The monomer–dimer gas on a three-dimensional net with coordination 3, 4, 6 and 7

The infinite net has sites A, B, C and D in each cell (r₁,r₂,r₃). The bonds are A–A(0,0,1), A–B, A–B(−1,0,0), A–C, A–D, A–D(0,−1,0), B–C, C–D, C–D(1,0,0), D–D(0,0,1) and their translates, where a bare letter means cell 0. Dimers cover bonds, no two sharing a site, with activity z = 1/2. Bound the pressure p = lim (ln Z)/N per site.

Bounds are rounded outwards (lower ones down, upper ones up). Gaps and percentages come from the printed numbers.

By Heilmann–Lieb the matching polynomial's roots are real, with squares x ≤ 4(7 − 1) = 24. So p is the mean of g(x) = ½ ln(1 + (1/2)x), whose derivatives alternate in sign. By Godsil, ⟨xᵏ⟩ counts closed walks of length 2k on the tree of self-avoiding paths.

From A, the paths of 1, 2, … steps number 7, 29, 116, 486, 2017, and the closed walks of 2, 4, … steps 7, 7² + 2×6 + 2×2 + 3 + 2×5 = 78, 7³ + 2×7×29 + 2×6² + 2×2² + 3² + 2×5² + 116 = 1004, then 13932 and 202552.
From B, the paths of 1, 2, … steps number 3, 15, 68, 282, 1185, and the closed walks of 2, 4, … steps 3, 3² + 2×6 + 3 = 24, 3³ + 2×3×15 + 2×6² + 3² + 68 = 266, then 3412 and 47358.
From C, the paths of 1, 2, … steps number 4, 18, 84, 358, 1445, and the closed walks of 2, 4, … steps 4, 4² + 6 + 2 + 2×5 = 34, 4³ + 2×4×18 + 6² + 2² + 2×5² + 84 = 382, then 4920 and 68438.
From D, the paths of 1, 2, … steps number 6, 28, 118, 478, 1975, and the closed walks of 2, 4, … steps 6, 6² + 2×6 + 2×3 + 2×5 = 64, 6³ + 2×6×28 + 2×6² + 2×3² + 2×5² + 118 = 810, then 11160 and 161802.
With two rings of 3 bonds per cell, the mean first departs from that on the tree of all non-reversing paths at k = 3: 1237/2 − 6×2/4 = 1231/2.

For k = 0, 1, …, the moments mₖ = ⟨xᵏ⟩ begin 1, 5, 50, 1231/2, 8356, 240075/2, 3577831/2, 27356733. The means of (24 − x)xᵏ begin 19, 70, 1169/2, 6416, 161013/2, 2183969/2.

A Gauss, Radau or Lobatto rule replaces the spectrum by a few weighted nodes with the same moments up to order K, fixing none, one or both ends of x's range as nodes. The others are the roots of a polynomial that is orthogonal under the weight which vanishes at those ends. The rule integrates a Hermite interpolant of g, whose remainder has one sign, so rules with a node at 0 give lower bounds and the others upper bounds.
K = 1: Lobatto gives (19/24) g(0) + (5/24) g(24), so p ≥ 0.267.
   Gauss gives g(5), so p ≤ 0.627.
K = 2: Radau gives (1/2) g(0) + (1/2) g(10), so p ≥ 0.447.
   Radau gives (361/386) g(70/19) + (25/386) g(24) ≈ 0.4884 + 0.0831, so p ≤ 0.572.
K = 3: Lobatto gives (591/1336) g(0) + 0.5357 g(167/20) + (55/2504) g(24) ≈ 0 + 0.440 + 0.028, so p ≥ 0.468.
   Gauss, from the roots of 50x² − 731x + 1155, gives 0.7097 g(1.802) + 0.2903 g(12.82) ≈ 0.228 + 0.291, so p ≤ 0.519.
K = 4: Radau, from the roots of 2310x² − 44020x + 155839, gives 0.3288 g(0) + 0.48007 g(4.6988) + 0.1911 g(14.36) ≈ 0 + 0.2901 + 0.2008, so p ≥ 0.490.
   Radau, from the roots of 24822x² − 323956x + 429919, gives 0.66089 g(1.4993) + 0.33174 g(11.552) + 0.007370 g(24) ≈ 0.1849 + 0.3174 + 0.0095, so p ≤ 0.512.
K = 5: Lobatto, from the roots of 429919x² − 7541212x + 23563973, gives 0.3026 g(0) + 0.47024 g(4.0682) + 0.22471 g(13.473) + 0.002482 g(24) ≈ 0 + 0.26096 + 0.22987 + 0.00318, so p ≥ 0.4940.
   Gauss, from the roots of 102478x³ − 2418166x² + 13716382x − 10748819, gives 0.5341 g(0.9302) + 0.33103 g(7.3733) + 0.1349 g(15.29) ≈ 0.1020 + 0.2557 + 0.1455, so p ≤ 0.5032.

Gaps are relative to the last row's midpoint, p ≈ 0.500, and K = 9 is skipped.
K | p ≥ | p ≤ | gap/p
6 | 0.4978 | 0.5020 | 0.84%
7 | 0.4984 | 0.5003 | 0.38%
8 | 0.49919 | 0.50005 | 0.17%
10 | 0.49946 | 0.49966 | 0.040%
11 | 0.499490 | 0.499581 | 0.018%
These rules and 11 exact moments took 2 s. The Mayer series begins 5/4 − 25/8 + 1231/96 − 2089/32 ≈ −54.33, with growing terms. At K = 8, knowing only x ≤ 48 gives p ≤ 0.50017, and having no ceiling p ≤ 0.50029, which multiply the gap by 1.1 and 1.3.

The covered share of the sites is ρ = ⟨zx/(1 + zx)⟩. Its derivatives in x alternate too, and the rules without the top node are Padé approximants. These are the first few.
ρ ≤ 5z/(1 + 5z) ≤ 0.7143
ρ ≥ 5z/(1 + 10z) ≥ 0.4166
ρ ≤ (250z + 1155z²)/(50 + 731z + 1155z²) ≤ 0.5876
ρ ≥ (11550z + 104600z²)/(2310 + 44020z + 155839z²) ≥ 0.5045
ρ ≤ (512390z + 6966930z² + 10748819z³)/(102478 + 2418166z + 13716382z² + 10748819z³) ≤ 0.5493
K = 11 gives 0.53420 ≤ ρ ≤ 0.53490. The Bethe approximation, which ignores rings, gives p ≈ 0.50044, and that lies 0.17% of p above the upper bound.